Density-matrix bounds for HMgBH₂ as B–Mg–H3 bends, (4e, 7o)

The model geometry is planar C2v, with these bond lengths in Å: Mg–B 2.29; B–H1, B–H2 1.21; Mg–H3 1.73. Angles: B–Mg–H3 180°, H1–B–Mg 124°. From there the angle B–Mg–H3 is set to θ = 90°, 105°, 120°, 135°, 150°, 165° and 180°, the two arms turning rigidly in the molecular plane, so that the dihedral H1–B–Mg–H3 is 0°. At each point H is the Coulomb Hamiltonian of 4 electrons in the 7 natural orbitals of a ¹A′ CASSCF/cc-pVDZ solution, with 8 inner orbitals (7 a′, 1 a″) kept full. This finite model is defined by its integrals in double precision, and its lower bounds say nothing about the continuum.

Orbitals at 165° (Cs labels; main atomic weights; outer means beyond the valence shells):
1 (a′): σ(Mg–H3); H3 1s 62%, Mg 3s 32%
2 (a′): σ(Mg–B); B 2p 44%, B 2s 26%
3 (a″): π(Mg–B); B 2p 66%, Mg 3p 11%, non-valence 23%
4 (a′): σ*(Mg–B, Mg–H3); Mg 3s 54%, H3 1s 22%
5 (a′): σ*(Mg–B, Mg–H3); Mg 3p 77%, non-valence 12%
6 (a′), 7 (a″): outer

E(θ) is H's lowest singlet eigenvalue, in millihartree (mEh) from −225.960 hartree. The correlation energy will mean its depth below the restricted Hartree–Fock solution of H that is reached from Φ, the closed-shell determinant of these orbitals with most weight in that state. How do the lower bounds hold up along this path, and do MP2 or coupled cluster fall below them?

Energy bounds are rounded outwards (lower ones down, upper ones up), and MP2, CCSD and CCSD(T) energies towards E. The bounds' gaps, and the percentages that follow, come from the printed numbers.

⟨H⟩ is linear in the one- and two-electron density matrices (the moments), so its minimum under conditions that every state obeys is a lower bound, here certified in interval arithmetic. The minimizing moments are called the optimum. With annihilators a, occupations n = a†a and their total N, ⟨B†B⟩ ≥ 0 for any linear combination B of monomials aa (D), a†a† (Q) or a†a (G). For aaa (T1) or a†aa (T2), the three-electron terms cancel in ⟨B†B + BB†⟩ ≥ 0. The moments are spin-invariant, and obey the sum rules ⟨X(N − 4)⟩ = ⟨XS_z⟩ = 0 for X = 1 or a†a.

Full CI gives the trial state Ψ (¹A′), which is numerically exact, so the gaps below are the lower bounds' own slack.
θ | natural occupations | weight of Φ | correlation energy | E ≤
90° | 1.95 1.90 0.06 0.04 0.03 0.01 0.01 | 0.93 | 56.8 | 2.699
105° | 1.95 1.92 0.05 0.04 0.03 0.01 0.01 | 0.94 | 53.8 | −15.822
120° | 1.96 1.92 0.04 0.04 0.02 0.01 0.01 | 0.94 | 51.7 | −29.213
135° | 1.96 1.93 0.04 0.04 0.02 0.01 0.01 | 0.94 | 50.3 | −38.752
150° | 1.96 1.93 0.04 0.04 0.02 0.01 0.01 | 0.95 | 49.4 | −45.179
165° | 1.96 1.93 0.04 0.04 0.02 0.01 0.01 | 0.95 | 48.8 | −48.917
180° | 1.96 1.93 0.04 0.04 0.02 0.01 0.01 | 0.95 | 48.7 | −50.149

Lower bounds, with each gap as a share of the correlation energy:
θ | DQ | DQG | DQG+T1 | DQG+T1+T2
90° | −22.6 (45%) | 2.087 (1.1%) | 2.313 (0.68%) | 2.690 (0.016%)
105° | −36.8 (39%) | −16.402 (1.1%) | −16.173 (0.65%) | −15.829 (0.013%)
120° | −47.93 (36%) | −29.770 (1.1%) | −29.536 (0.62%) | −29.218 (0.0097%)
135° | −56.29 (35%) | −39.279 (1.0%) | −39.054 (0.60%) | −38.757 (0.0099%)
150° | −62.06 (34%) | −45.677 (1.0%) | −45.467 (0.58%) | −45.183 (0.0081%)
165° | −65.47 (34%) | −49.396 (0.98%) | −49.198 (0.58%) | −48.921 (0.0082%)
180° | −66.60 (34%) | −50.622 (0.97%) | −50.428 (0.57%) | −50.153 (0.0082%)
mean seconds | 0.08 | 0.1 | 0.3 | 1.9

Next is the DQG optimum, uncertified. An eigenvalue is the least value of a condition's mean square over B with coefficients of norm 1 (– if above −10⁻⁵).
θ | DQG gap | largest difference from Ψ's occupations | T1 eigenvalue | T2 eigenvalue | gap closed by T1
90° | 0.612 | 0.0021 | −0.0023 | −0.0040 | 37%
105° | 0.580 | 0.0016 | −0.0022 | −0.0043 | 39%
120° | 0.557 | 0.0013 | −0.0022 | −0.0047 | 42%
135° | 0.527 | 0.0011 | −0.0022 | −0.0049 | 43%
150° | 0.498 | 0.0011 | −0.0021 | −0.0050 | 42%
165° | 0.479 | 0.0010 | −0.0021 | −0.0049 | 41%
180° | 0.473 | 0.0010 | −0.0020 | −0.0049 | 41%

At 90°, where the DQG gap is largest in mEh, Ψ has the leading weights |2200000⟩ 0.928, |2020000⟩ 0.020, |2002000⟩ 0.017 (digits are occupations of that point's natural orbitals, in order). The DQG optimum violates T2, for example on orbitals 3 [σ*(Mg–B, Mg–H3)] and 5 [σ*(Mg–H3)]. For B = a†₃↓a₅↑a₃↑ (braces are anticommutators), {B†, B} = n₃↑(1−n₃↓)n₅↑ + (1−n₃↑)n₃↓(1−n₅↑) = n₃↓ − n₃↑n₃↓ + n₃↑n₅↑ − n₃↓n₅↑ has the mean 0.0002 in Ψ, but −0.0005 in that optimum. Alone, this inequality gives E ≥ 2.096, closing 1.5% of the gap.

At 165°, Ψ has the leading weights |2200000⟩ 0.948, |2020000⟩ 0.017, |2002000⟩ 0.0060. The DQG optimum violates T2, for example on orbitals 4, 5 [σ*(Mg–B, Mg–H3)]. For B = a†₄↓a₅↑a₄↑, {B†, B} = n₄↑(1−n₄↓)n₅↑ + (1−n₄↑)n₄↓(1−n₅↑) = n₄↓ − n₄↑n₄↓ + n₄↑n₅↑ − n₄↓n₅↑ has the mean 0.0001 in Ψ, but −0.0004 in that optimum. Alone, this inequality gives E ≥ −49.371, closing 5.2% of the gap.

MP2, CCSD (iterated from the CISD amplitudes) and CCSD(T) are floating-point values for the same H, on the restricted Hartree–Fock solution that Φ relaxes to.
θ | HOMO–LUMO gap (hartree) | MP2 | CCSD | CCSD(T)
90° | 0.48 | 24.9 | 2.795 | 2.722
105° | 0.50 | 4.9 | −15.723 | −15.794
120° | 0.52 | −9.6 | −29.111 | −29.180
135° | 0.53 | −19.8 | −38.652 | −38.718
150° | 0.53 | −26.6 | −45.080 | −45.145
165° | 0.53 | −30.6 | −48.820 | −48.883
180° | 0.54 | −31.9 | −50.053 | −50.115
All the values shown lie above the upper bounds, and so above E.

One point's lower bound and another's upper bound enclose E(90°) − E(180°), which the trial energies put at 52.848.
conditions | at least | at most | width over that
DQG | 2.087 − (−50.149) = 52.236 | 2.699 − (−50.622) = 53.321 | 2.1%
DQG+T1 | 2.313 − (−50.149) = 52.462 | 2.699 − (−50.428) = 53.127 | 1.3%
DQG+T1+T2 | 2.690 − (−50.149) = 52.839 | 2.699 − (−50.153) = 52.852 | 0.025%
DQG proves that 180° is the lowest of these points in this orbital space, whereas DQ cannot rule out 135°, 150° or 165°.